Bazley's bounds for two particles on a 3-sphere, with dipolar repulsion

Two spin-½ fermions on the surface of a 3-sphere in ℝ⁴ have H = −½(∇₁² + ∇₂²) + V, with V = 5/r³ along the chord r, for unit radius. E is the lowest level of symmetry ³D°, whose states are functions of r times (x₁y₂ − x₂y₁)(z₁ + z₂) + (x₁z₂ − x₂z₁)(y₁ + y₂).

Bounds are rounded outwards (lower ones down, upper ones up). Gaps come from the printed numbers.

Write the state as f(r) times the free state with orbital momenta 1 and 2. On f, H = 11/2 + K + V, and means ⟨…⟩ have the weight r⁴(4 − r²)^(5/2) on [0, 2]. Here Krᵏ = ¼k(k + 10) rᵏ − k(k + 3) rᵏ⁻², so Kr² = −10 + 6r² and Kr⁴ = −28r² + 14r⁴. ⟨Krᵏ⟩ = 0 and ⟨r⟩ = μ = (8192/2079)/π ≈ 1.254254 give ⟨r⁻³⟩ = (99/128)μ, ⟨r⁻¹⟩ = (11/16)μ, ⟨r²⟩ = 5/3, ⟨r³⟩ = (24/13)μ, ⟨r⁴⟩ = 10/3, ⟨r⁵⟩ = (256/65)μ, ⟨r⁶⟩ = 15/2, ⟨r⁷⟩ = (2048/221)μ, ⟨r⁸⟩ = 55/3, ⟨r⁹⟩ = (98304/4199)μ and ⟨r¹¹⟩ = (262144/4199)μ.

K has eigenfunctions f₀ = 1, f₁ = 1 − (3/5)r² and f₂ = 1 − (7/5)r² + (2/5)r⁴, at 0, 6 and 14, and ⟨f₁²⟩ = ⟨1 − (6/5)r² + (9/25)r⁴⟩ = 1 − 2 + 6/5 = 1/5 and ⟨f₂²⟩ = ⟨1 − (14/5)r² + (69/25)r⁴ − (28/25)r⁶ + (4/25)r⁸⟩ = 1 − 14/3 + 46/5 − 42/5 + 44/15 = 1/15. If P projects on the first n, Schwarz's inequality gives Bazley's V ≥ P(PV⁻¹P)⁻¹P. K plus this smaller operator is an n × n matrix with all other levels untouched, so its levels are lower bounds. V⁻¹ = r³/5 needs
⟨f₀|r³|f₀⟩ = ⟨r³⟩ = (24/13)μ
⟨f₀|r³|f₁⟩ = ⟨r³ − (3/5)r⁵⟩ = (24/13)μ − (768/325)μ = −(168/325)μ
⟨f₁|r³|f₁⟩ = ⟨r³ − (6/5)r⁵ + (9/25)r⁷⟩ = (24/13)μ − (1536/325)μ + (18432/5525)μ = (504/1105)μ
⟨f₀|r³|f₂⟩ = ⟨r³ − (7/5)r⁵ + (2/5)r⁷⟩ = (24/13)μ − (1792/325)μ + (4096/1105)μ = (216/5525)μ
⟨f₁|r³|f₂⟩ = ⟨r³ − 2r⁵ + (31/25)r⁷ − (6/25)r⁹⟩ = (24/13)μ − (512/65)μ + (63488/5525)μ − (589824/104975)μ = −(16632/104975)μ
⟨f₂|r³|f₂⟩ = ⟨r³ − (14/5)r⁵ + (69/25)r⁷ − (28/25)r⁹ + (4/25)r¹¹⟩ = (24/13)μ − (3584/325)μ + (141312/5525)μ − (2752512/104975)μ + (1048576/104975)μ = (264/1615)μ.
Normalized, V⁻¹ ≈ [[0.4631, −0.2900, 0.03798], [−0.2900, 0.5721, −0.3442], [0.03798, −0.3442, 0.6151]], which is inverted before rounding.
n = 1 gives the level 5/((24/13)μ) ≈ 2.159 < 6, so E − 11/2 ≥ 2.159.
For n = 2, inverting and adding K gives [[3.163, 1.603], [1.603, 8.561]], with lowest eigenvalue 5.862 − √(2.699² + 1.603²) ≈ 2.723 < 14, so E − 11/2 ≥ 2.722.
For n = 3, inverting and adding K gives [[3.697, 2.618, 1.237], [2.618, 10.489, 2.350], [1.237, 2.350, 16.865]], with lowest eigenvalue 2.792 < 24, so E − 11/2 ≥ 2.792.

From above, ⟨1/r³ − (3/5)/r⟩ = (99/128)μ − (33/80)μ = (231/640)μ and ⟨1/r³ − (6/5)/r + (9/25)r⟩ = (99/128)μ − (33/40)μ + (9/25)μ = (987/3200)μ give the Ritz matrix [[4.850, 5.061], [5.061, 15.671]], with lowest eigenvalue 10.2605 − √(5.4105² + 5.061²) ≈ 2.852. Here are the bounds on E − 11/2, with gaps relative to V's shift of this level, about 2.81.
n | lower | upper | gap
1 | 2.159 | 4.851 | 96%
2 | 2.722 | 2.853 | 4.7%
4 | 2.8031 | 2.8060 | 0.10%
8 | 2.80543 | 2.80555 | 0.0043%
16 | 2.8054610 | 2.8054667 | 0.00020%
32 | 2.8054644445 | 2.8054644474 | 1.0×10⁻⁷%
Altogether 8.3054644445 ≤ E ≤ 8.3054644474.